Classical Heisenberg spins on the strained kagome lattice, with J₁, J₂ and J₃

The infinite strained kagome lattice has sites (1,−1), (1,1) of type A and (2,0) of type B, repeated with periods (4,0) and (2,2), with metric R² = x² + 4y². Each site has a classical unit vector S in three dimensions, and H = Σ J Sᵢ·Sⱼ, counting each pair once, with couplings labelled by symmetry class.

class | R² | example | pairs per site
1 | 4 | (−1,1) to (1,1), A–A | 2/3
2 | 5 | (1,1) to (2,0), A–B | 4/3
3 | 13 | (1,1) to (−2,0), A–B | 4/3

Bound the ground-state energy per site, E₀, for (J₁, J₂, J₃) = (10, 6, 1), (20, 8, 5), (12, −2, −5) and (20, 15, 3).

Decimal bounds are rounded outwards (lower ones down, upper ones up). Gaps come from the printed bounds.

The Luttinger–Tisza method relaxes |S| = 1 on every site to ⟨|S|²⟩ = 1 on average. The energy is then a quadratic form in Fourier modes, so E₀ ≥ min λ(k), where λ is the lowest eigenvalue of Λ = ½ Σ J e^(ik·r), summed over the separations r from one sublattice to another. Here k·r = ux + vy, and the sublattices are those of (1,1), (1,−1) and (2,0). The nonzero upper entries are
Λ₁₂ = J₁ cos 2u
Λ₁₃ = J₂ cos(u−v) + J₃ cos(3u+v)
Λ₂₃ = J₂ cos(u+v) + J₃ cos(3u−v)

Symmetric points of the zone, with some exact eigenvalues, are:
k₁ = (0°, 0°): −J₁, and two more
k₂ = (45°, 45°): J₂ − J₃, 0, J₃ − J₂
k₃ = (0°, 90°): −J₁, 0, J₁

For (10, 6, 1), in terms of each class's mean C = ⟨Sᵢ·Sⱼ⟩, the energy per site is E = (20/3)C₁ + 8C₂ + (4/3)C₃ ≥ −16. A squared sum of the spins a, b, c, … of a cluster is never negative, and averaging it over the cluster's symmetry images constrains these means. Brackets give the classes of its pairs. Elaborate squares can do better than simple ones, but are listed only where they match the best bound from λ.
On the triangle a (−1,1), b (1,1), c (0,2) [ab in class 1; ac, bc in 2], L₁ = ⟨|a + b + c|²⟩ = 3 + 2C₁ + 4C₂ ≥ 0.
On the triangle a (2,0), b (−1,1), c (1,1) [bc in 1; ac in 2; ab in 3], L₂ = ⟨|a + b + c|²⟩ = 3 + 2C₁ + 2C₂ + 2C₃ ≥ 0. So E + 9 = (5/3)L₁ + (2/3)L₂ + 2(1 + C₁) ≥ 0.
In floating point, λ = −10, −5, −10 at the symmetric points. The least found is −10, at k₁ and k₃. That is weaker than the bound so far. The eigenvector at (0°, 70°) would need |S|² = (3/2, 3/2, 0) on the sublattices.
Lyons and Kaplan fix ⟨|S|²⟩ on each type of site, so a shift of Λ’s diagonal that sums to zero costs unit spins nothing. Adding 17/10 on A and −17/5 on B lifts the least λ to −83/10, at k₁ and k₃. A grid of N steps along each reciprocal period misses at most B(2π/N)²/8, where B sums bounds on Λ's second derivatives in those phases. With B = 31/4, the grid N = 8192 (refined only where needed, in interval arithmetic) has the least λ = −83/10, and so proves E₀ ≥ −8.3001, in 1 s.
Coplanar spins at azimuth k·r + φ on the site at r (one φ for each sublattice), with k = (0°, 0°), φ = (0°, −139°, 110.5°), all at polar angle 90° (as whenever none is given), have C = (−0.754710, −0.350207, −0.350207) and E ≤ −8.2999. So −8.3001 ≤ E₀ ≤ −8.2999. Relative to the size of the upper bound, the gaps were 93% (bonds), 8.4% (squares) and 0.0024% (Lyons–Kaplan, all from the grid and rounding).

For (20, 8, 5), E = (40/3)C₁ + (32/3)C₂ + (20/3)C₃ ≥ −92/3. Better, E + 53/3 = L₁ + (10/3)L₂ + (14/3)(1 + C₁) ≥ 0.
Here λ = −20, −3, −20 at the symmetric points. The least found is −20, at k₁ and k₃. That is weaker than the bound so far. The eigenvector at (0°, 45°) would need |S|² = (3/2, 3/2, 0) on the sublattices.
Adding 77/20 on A and −77/10 on B lifts the least λ to −16.1500, at k₁ and k₃. With B = 33/2, the grid N = 8192 has the least λ = −16.1500, and so proves E₀ ≥ −16.1501, in 2 s.
Coplanar spins with k = (0°, 0°), φ = (0°, 142.1°, −109°) have C = (−0.789084, −0.324743, −0.324743) and E ≤ −16.1499. So −16.1501 ≤ E₀ ≤ −16.1499. The gaps were 90% (bonds), 9.4% (squares) and 0.0012% (Lyons–Kaplan, all from the grid and rounding).

For (12, −2, −5), E = 8C₁ − (8/3)C₂ − (20/3)C₃ ≥ −52/3.
On the sites of L₂, ⟨|2b + c − a|²⟩ = 6 + 4C₁ − 2C₂ − 4C₃, so L₃ = 3 + 2C₁ − C₂ − 2C₃ ≥ 0. So E + 23/2 = (1/6)L₁ + (10/3)L₃ + (1 + C₁) ≥ 0.
Here λ = −12, −3, −12 at the symmetric points. The least found is −12.0485, at k = (8.9°, 90°). That is weaker than the bound so far. The eigenvector there would need |S|² in about the ratio 1 : 1 : 0.10 on the sublattices.
Adding 19/9 on A and −38/9 on B lifts the least λ to −11.0418, at k = (17.9°, 90°). With B = 23/2, the grid N = 8192 has the least λ = −11.04177, and so proves E₀ ≥ −11.0418.
Coplanar spins with k = (17.9°, 90°), φ = (0°, 180°, 180°) have C = (−0.8111, −0.3074, 0.8059) and E ≤ −11.0417. So −11.0418 ≤ E₀ ≤ −11.0417. The gaps were 57% (bonds), 4.2% (squares) and 0.00091% (Lyons–Kaplan, all from the grid and rounding).

For (20, 15, 3), E = (40/3)C₁ + 20C₂ + 4C₃ ≥ −112/3. Better, E + 58/3 = 4L₁ + 2L₂ + (4/3)(1 + C₁) ≥ 0.
Here λ = −20, −12, −20 at the symmetric points. The least found is −20, at k₁ and k₃. That is weaker than the bound so far. The eigenvector at (0°, 75°) would need |S|² = (3/2, 3/2, 0) on the sublattices.
Adding 127/100 on A and −127/50 on B lifts the least λ to −18.7371, at k₁. With B = 37/2, the grid N = 8192 has the least λ = −18.7371, and so proves E₀ ≥ −18.7372.
Coplanar spins with k = (0°, 0°), φ = (0°, −126.5°, 116.7°) have C = (−0.59482, −0.45010, −0.45010) and E ≤ −18.7333. So −18.7372 ≤ E₀ ≤ −18.7333. The gaps were 99% (bonds), 3.2% (squares) and 0.021% (Lyons–Kaplan).